Ising model on the stuffed honeycomb lattice, with J₁, J₁′, J₂′ and J₃′

The infinite stuffed honeycomb lattice consists of the integer points (x, y), of type A where x − y is divisible by 3 and B elsewhere, with metric R² = x² + xy + y². Each site has a spin σ = ±1, and H = Σ J σᵢσⱼ, counting each pair once, with couplings labelled by symmetry class.

class | R² | example | pairs per site
1 | 1 | (0,0) to (1,0), A–B | 2
1′ | 1 | (1,0) to (0,1), B–B | 1
2′ | 3 | (0,0) to (1,1), A–A | 1
3′ | 4 | (−1,0) to (1,0), B–B | 1

Bound the ground-state energy per site, E₀, for (J₁, J₁′, J₂′, J₃′) = (−20, 19, 5, −12), (4, −1, 4, 2), (3, 1, 2, 1), (12, 7, 4, 2) and (8, 9, −4, −8).

With spatial averages C = ⟨σᵢσⱼ⟩, the energy per site is E = 2J₁C₁ + J₁′C₁′ + J₂′C₂′ + J₃′C₃′. An inequality that holds in every state of a small cluster can be averaged over all the cluster's symmetry images. That makes it a linear constraint on these moments in any configuration, periodic or not. Below, a, b, c, … are the values on a cluster's sites, in order, and brackets give the classes of their pairs. Each step adds a constraint that the last optimum violates, and minimizes E again. The steps were picked from a wider search, with the final certificate known.

For (−20, 19, 5, −12), E = −40C₁ + 19C₁′ + 5C₂′ − 12C₃′. Term by term, E ≥ −76 at the moments (C₁, C₁′, C₂′, C₃′) = (1, −1, −1, 1).
On the equilateral triangle a (0,0), b (1,0), c (0,1) [ab, ac in class 1; bc in 1′], ⟨(b+c−a)²⟩ = 3 − 4C₁ + 2C₁′ ≥ 1, as the sum is odd, so L₁ = 1 − 2C₁ + C₁′ ≥ 0. It was −2 at the last optimum; now linear programming gives E ≥ −38 at (1, 1, −1, 1).
On the equilateral triangle a (2,−1), b (0,0), c (1,1) [all pairs in class 2′], (a+b+c)² ≥ 1 gives L₂ = 1 + 3C₂′ ≥ 0. It was −2; now E ≥ −104/3 at (1, 1, −1/3, 1).
On (0,0), (1,0), (1,1) [ab, bc in 1; ac in 2′], (a−b+c)² ≥ 1 gives L₃ = 1 − 2C₁ + C₂′ ≥ 0. It was −4/3; now E ≥ −100/3 at (1/3, −1/3, −1/3, 1).
The certificate is E + 100/3 = 19L₁ + (4/3)L₂ + L₃ + 12(1 − C₃′), in which no term is negative. From above, a search of periodic cells suggests σ = −1 only where x − y ≡ 0, 1, 5 mod 6 (6-site cell). Per cell 4 of 12, 4 of 6, 4 of 6 and 0 of 6 pairs are antiparallel, which matches the optimum, so E₀ = −100/3.
Relative to the ordering energy (a uniformly random configuration’s energy minus this one’s), 100/3, the gap went 128%, 14%, 4.0%, 0, and dropping one constraint reopens it to 98% (L₁), 8.0% (L₂) or 4.0% (L₃). For general couplings the multipliers are J₁′ on L₁, (J₁ + J₁′ + J₂′)/3 on L₂, −J₁ − J₁′ on L₃ and −J₃′ on (1 − C₃′). Varying J₃′ alone, the proof holds for J₃′ ≤ 0.

For (4, −1, 4, 2), E = 8C₁ − C₁′ + 4C₂′ + 2C₃′. With L₁ to L₃, E ≥ −37/3 at (−1, 1, −1/3, −1).
On the sites of L₃, (a+b+c)² ≥ 1 gives L₄ = 1 + 2C₁ + C₂′ ≥ 0. It was −4/3; now E ≥ −7 at (−1, 1, 1, −1).
On (−1,0), (0,0), (1,0) [ab, bc in 1; ac in 3′], (a+b+c)² ≥ 1 gives L₅ = 1 + 2C₁ + C₃′ ≥ 0. It was −2; now E ≥ −17/3 at (−1/3, 1, −1/3, −1/3).
On a (2,0), b (0,2), c (0,1), d (1,0) [bc, cd, da in 1′; ab in 3′], one of a ≠ b, b = c, c = d, d = a must fail. Their failure rates obey (1 + C₃′)/2 + 3(1 − C₁′)/2 ≥ 1, or L₆ = 2 − 3C₁′ + C₃′ ≥ 0. It was −4/3; now E ≥ −47/9 at (−1/3, 5/9, −1/3, −1/3).
On a (2,−1), b (0,0), c (2,0), d (0,1), e (1,1), f (2,1), g (0,2), add these lines, whose means follow the arrows:
  2(ac + bd + ce + de) → 8C₁
  −(cf + dg) → −2C₁′
  2(ab + ae + be) → 6C₂′
  cg + df → 2C₃′
  cd − fg → 0, in a further class 2, with R² = 3
  ad + bc − (af + bg) → 0, in a further class 3, with R² = 4
Over 2⁷ states the least sum is −6, so L₇ = 3 + 4C₁ − C₁′ + 3C₂′ + C₃′ ≥ 0. It was −2/9; now E ≥ −5 at (−2/5, 3/5, −1/5, −1/5).
The certificate is E + 5 = L₄ + L₅ + L₇. Take σ = −1 only where 4x − y ≡ 0, 1, 2, 3, 5, 10 mod 12 (12-site cell). Per cell 16 of 24, 4 of 12, 8 of 12 and 8 of 12 pairs are antiparallel, and the moments are (−1/3, 1/3, −1/3, −1/3), so E₀ = −5.
Relative to the ordering energy, 5, the gap went 147%, 40%, 13%, 4.4%, 0, and dropping one constraint reopens it to 27% (L₄), 27% (L₅) or 4.4% (L₇). The simpler choice of σ = −1 on type A and σ = +1 on type B has moments (−1, 1, 1, 1), so the certificate's nonzero term is L₇ = 2, and it lies 2 above the lower bound.

For (3, 1, 2, 1), E = 6C₁ + C₁′ + 2C₂′ + C₃′. With L₁ to L₇, E ≥ −4 at (−1, −1, 1, 1).
On the sites of L₁, (a+b+c)² ≥ 1 gives L₈ = 1 + 2C₁ + C₁′ ≥ 0. It was −2; now E ≥ −10/3 at (−1/3, −1/3, −1/3, −1/3).
On (0,0), (2,0), (0,2) [ab, ac in 3; bc in 3′], (b+c−a)² ≥ 1 gives 1 + C₃′ − 2C₃ ≥ 0. On a (2,−1), b (0,0), c (1,0), d (0,1), e (1,1) [ac, bc, bd, ce, de in 1; cd in 1′; ab, ae, be in 2′; ad in 3], ⟨(a+b+c+d+e)²⟩ = 5 + 10C₁ + 2C₁′ + 6C₂′ + 2C₃ ≥ 1, so 2 + 5C₁ + C₁′ + 3C₂′ + C₃ ≥ 0. Adding these two with weights 1 and 2 cancels C₃ and leaves L₉ = 5 + 10C₁ + 2C₁′ + 6C₂′ + C₃′ ≥ 0. It was −4/3; now E ≥ −3 at (−1/2, 0, 0, 0).
On a (2,−1), b (0,0), c (1,0), d (2,0), e (0,1), f (1,1), g (2,1), k (0,2), add:
  10(ac + bc + cf) + 6(ad + be) + 5(df + ef) + 2(fg + fk) → 56C₁
  5(cd + ce) → 10C₁′
  8(ab + af + bf) → 24C₂′
  2(dk + eg) → 4C₃′
  2gk − 2de → 0, in class 2
  2(ae + bd) − 2(ag + bk) → 0, in class 3
Over 2⁸ states the least sum is −26, so L₁₀ = 13 + 28C₁ + 5C₁′ + 12C₂′ + 2C₃′ ≥ 0. It was −1; now E ≥ −26/9 at (−1/3, −1/3, −1/9, −1/3).
The certificate is E + 26/9 = (2/3)L₅ + (2/9)L₈ + (1/9)L₉ + (1/9)L₁₀. Take σ = −1 only where 4x − y ≡ 0, 1, 2, 4, 7, 9, 10, 12, 16 mod 18 (18-site cell). Per cell 24 of 36, 12 of 18, 10 of 18 and 12 of 18 pairs are antiparallel, which matches the optimum, so E₀ = −26/9.
Relative to the ordering energy, 26/9, the gap went 38%, 15%, 3.8%, 0, and dropping one constraint reopens it to 27% (L₅), 3.8% (L₈), 2.2% (L₉) or 3.8% (L₁₀). For general couplings the multipliers are (6J₃′ − J₂′)/6 on L₅, (12J₁′ + 3J₃′ − 3J₁ − 2J₂′)/9 on L₈, (12J₁′ + 7J₂′ + 12J₃′ − 12J₁)/18 on L₉ and (3J₁ − 3J₁′ − J₂′ − 3J₃′)/9 on L₁₀. Varying J₁′ alone, the proof holds for 5/6 ≤ J₁′ ≤ 4/3. Above 4/3 the structure is beaten by σ = −1 only where x − y ≡ 0, 1, 4 mod 6 (6-site cell), with moments (0, −1, −1/3, −1).

For (12, 7, 4, 2), E = 24C₁ + 7C₁′ + 4C₂′ + 2C₃′. With L₁ to L₁₀, E ≥ −59/5 at (−3/5, 1/5, 1/5, 1/5).
On a (2,−1), b (0,0), c (1,0), d (2,0), e (3,0), f (0,1), g (1,1), k (2,1), l (0,2), m (1,2), add:
  6(ac + ad + cg + dg) + 4(bc + de) + 2(bf + ek + fg + gk + gl + gm) → 44C₁
  4cd + cf + dk + lm → 7C₁′
  6ag + 3(ab + ae + bg + eg) → 18C₂′
  cm + dl + fk → 3C₃′
  fm + kl − (ck + df) → 0, in class 2
  bd + ce − (bl + em) → 0, in class 3
Over 2¹⁰ states the least sum is −20, so L₁₁ = 20 + 44C₁ + 7C₁′ + 18C₂′ + 3C₃′ ≥ 0. It was −4/5; now E ≥ −35/3 at (−2/3, 1/3, 1/3, 1/3).
The certificate is E + 35/3 = L₄ + (3/2)L₅ + (35/6)L₈ + (1/6)L₁₁. Take σ = −1 only where x − y ≡ 0, 2, 4, 5, 7, 9 mod 12 (12-site cell). Per cell 20 of 24, 4 of 12, 4 of 12 and 4 of 12 pairs are antiparallel, which matches the optimum, so E₀ = −35/3.
Relative to the ordering energy, 35/3, the gap went 1.1%, 0, and dropping one constraint reopens it to 1.9% (L₄), 15% (L₅), 69% (L₈) or 1.1% (L₁₁). As C₁′ = 1/3 − 3L₄ − (1/2)L₅ − (1/6)L₈ + (1/6)L₁₁, any configuration within ε of E₀ has 1/3 − 3ε ≤ C₁′ ≤ 1/3 + ε.

For (8, 9, −4, −8), E = 16C₁ + 9C₁′ − 4C₂′ − 8C₃′. With L₁ to L₁₁, E ≥ −21 at (0, −1, 1, 1).
On the sites of L₆, one of a = b, b ≠ c, c ≠ d, d ≠ a must fail. Their failure rates obey (1 − C₃′)/2 + 3(1 + C₁′)/2 ≥ 1, or L₁₂ = 2 + 3C₁′ − C₃′ ≥ 0. It was −2; now E ≥ −61/3 at (−1/3, −1/3, 1, 1).
On a (1,−1), b (2,−1), c (0,0), d (1,0), e (2,0), f (0,1), g (0,2), add:
  ab + bd + be + cf → 4C₁
  3de + ad + df + fg → 6C₁′
  −bc → −C₂′
  −3eg → −3C₃′
  ae + af − 2dg → 0, in class 2
Over 2⁷ states the least sum is −6, so L₁₃ = 6 + 4C₁ + 6C₁′ − C₂′ − 3C₃′ ≥ 0. It was −4/3; now E ≥ −20 at (−1/2, 0, 1, 1).
The certificate is E + 20 = (15/2)L₈ + (1/4)L₁₃ + (15/4)(1 − C₂′) + (29/4)(1 − C₃′). Take σ = −1 only at (1,0), (0,1), (2,1), (3,1), (1,2), (1,3), with periods (2,2), (−2,4) (12-site 2×2 cell). Per cell 18 of 24, 6 of 12, 0 of 12 and 0 of 12 pairs are antiparallel, which matches the optimum, so E₀ = −20.
Relative to the ordering energy, 20, the gap went 5.0%, 1.7%, 0, and dropping one constraint reopens it to 24% (L₈) or 1.7% (L₁₃). The simpler choice of σ = −1 on type A and σ = +1 on type B has moments (−1, 1, 1, 1), so the certificate's nonzero term is L₁₃ = 4, and it lies (1/4)·4 = 1 above the lower bound.

The searches whose results were kept took 1 s.